Temple's bound with a proved gap for a 12-site piece of the triangular lattice in the Hubbard model

The sites, with one orbital each, lie on a triangular grid:

 1   2   3
       4   5   6
     7   8   9  10  11
                  12

The 19 nearest-neighbour bonds are 1–2–3–4–5–6, 7–8–9–10–11–12, 2–4, 3–5, 4–7, 4–8, 5–8, 5–9, 6–9, 6–10 and 10–12. The Hamiltonian is H = −t Σ hᵢⱼ + U Σ nᵢ↑nᵢ↓, where hᵢⱼ = Σσ (c†ᵢσ cⱼσ + h.c.) hops along a bond. Here t = 1 and U = 3, so energies are in units of t.

With six electrons and total spin 0, this finite lattice model has 15,730 multiplets, with energies E₀ ≤ E₁ ≤ …. We bound E₀ from both sides, using only products of the Hamiltonian with vectors.

Bounds are rounded outwards: lower ones (including Temple's ρ) down, and upper ones (the mean energies) up. Differences and percentages come from the printed numbers.

Temple's inequality says that a state with mean energy m and variance σ² gives E₀ ≥ m − σ²/(ρ − m), provided that m < ρ ≤ E₁. It follows from ⟨(H − E₀)(H − ρ)⟩ ≥ 0. A Ritz value for E₁ is an upper bound, so it can't serve as ρ. But the repulsion is positive, so no level Eⱼ falls as U grows, and at U = 0 all are known. The one-electron levels are −3.7388, −2.4941, −1.5345, −1.0404, −0.3509, 0.4191, 0.8275, 1, 1.2935, 1.5885, 1.8374 and 2.1927. Listing their occupations from the lowest up, the free singlets begin:

level | occupations | energy
E₀ | 222 | −15.5348
E₁ | 2211 | −15.0407
E₂ | 2202 | −14.5466
E₃ | 22101 | −14.3512
E₄ | 2121 | −14.0811
E₅ | 22011 | −13.8571
E₆ | 2112 | −13.5870
E₇ | 221001 | −13.5812
E₈ | 21201 | −13.3916

The free E₁ gives ρ = −15.041, but at U = 3 the best trial state has m = −13.708677, which is above it. So start from E₈ ≥ −13.392 and raise U in steps, with the start and the steps planned from the numerical low spectrum up to the final U. Eⱼ ≥ x means that at most j levels lie below x, so finding i of them in a window under x leaves at most j − i below the window, there and at all larger U. Residuals verify each value to 10⁻⁴ (0.6 s in all, without the planning).

U | known | eigenvalues found below that | conclusion
0.2 | E₈ ≥ −13.392 | −13.4182, −13.4240 | E₆ ≥ −13.425
0.55 | E₆ ≥ −13.425 | −13.4513 | E₅ ≥ −13.452
0.85 | E₅ ≥ −13.452 | −13.4692 | E₄ ≥ −13.470
1.2 | E₄ ≥ −13.470 | −13.4974 | E₃ ≥ −13.498
1.5 | E₃ ≥ −13.498 | −13.5086 | E₂ ≥ −13.509
2.4 | E₂ ≥ −13.509 | −13.5298 | E₁ ≥ −13.530

So ρ = −13.530 is valid at U = 3, whereas such a chain from E₅ or E₆ is estimated to end near −13.97 or −13.68. The trial states are Lanczos vectors grown from the free ground singlet, which has Σ⟨nᵢ↑nᵢ↓⟩ = 0.0131 + 0.1239 + 0.0525 + 0.0935 + 0.0666 + 0.0435 + 0.0068 + 0.0555 + 0.0865 + 0.1318 + 2×0.0776 = 0.8289, and so m ≈ −15.5348 + 3×0.8289. The tridiagonal matrix begins with −13.05, −4.80, −0.66, −0.75, 2.15 on its diagonal and 2.21, 3.45, 6.18, 7.15 beside it. Lehmann's bound is Temple's for the vector of the same Krylov space that makes it highest. Widths are shares of the 0.661 that m gains in all.

Lanczos steps | m ≥ E₀ | σ² | ρ − m | Temple | width | Lehmann | width
0 | −13.048 | 4.87 | −0.482 | no bound | – | no bound | –
1 | −13.6019 | 0.704 | 0.0719 | −23.4 | 1482% | −22.8 | 1392%
2 | −13.661 | 0.191 | 0.131 | −15.12 | 221% | −14.81 | 174%
3 | −13.681 | 0.103 | 0.151 | −14.37 | 104% | −14.09 | 62%
4 | −13.6907 | 0.0673 | 0.1607 | −14.11 | 63% | −13.90 | 32%
6 | −13.7022 | 0.0222 | 0.1722 | −13.84 | 21% | −13.757 | 8.3%
8 | −13.706 | 0.00942 | 0.176 | −13.760 | 8.2% | −13.726 | 3.0%
10 | −13.7078 | 0.00289 | 0.1778 | −13.725 | 2.6% | −13.7143 | 0.98%
12 | −13.7082 | 0.000802 | 0.1782 | −13.7128 | 0.70% | −13.7103 | 0.32%
15 | −13.70853 | 0.000533 | 0.17853 | −13.7116 | 0.46% | −13.70915 | 0.094%
20 | −13.708672 | 0.000022 | 0.178672 | −13.70880 | 0.019% | −13.708729 | 0.0086%
25 | −13.708677 | 0.00000093 | 0.178677 | −13.708683 | 0.00091% | −13.708680 | 0.00045%

Taking E₀ ≈ −13.708677, after six steps the upper bound is off by 0.0065 and Temple's by 0.13. The inequality allows the admixed states to sit at ρ, 0.179 above E₀, while their typical excitation energy σ²/(m − E₀) is 0.0222/0.0065 ≈ 3.4. The numerical E₁ ≈ −13.266 in place of ρ would narrow Temple's last bracket by a factor of 2.48. Temple's last bound is −13.708683, and Lehmann's best gives −13.708680 ≤ E₀ ≤ −13.708677. This singlet is nondegenerate, with the next at least 0.178677 higher.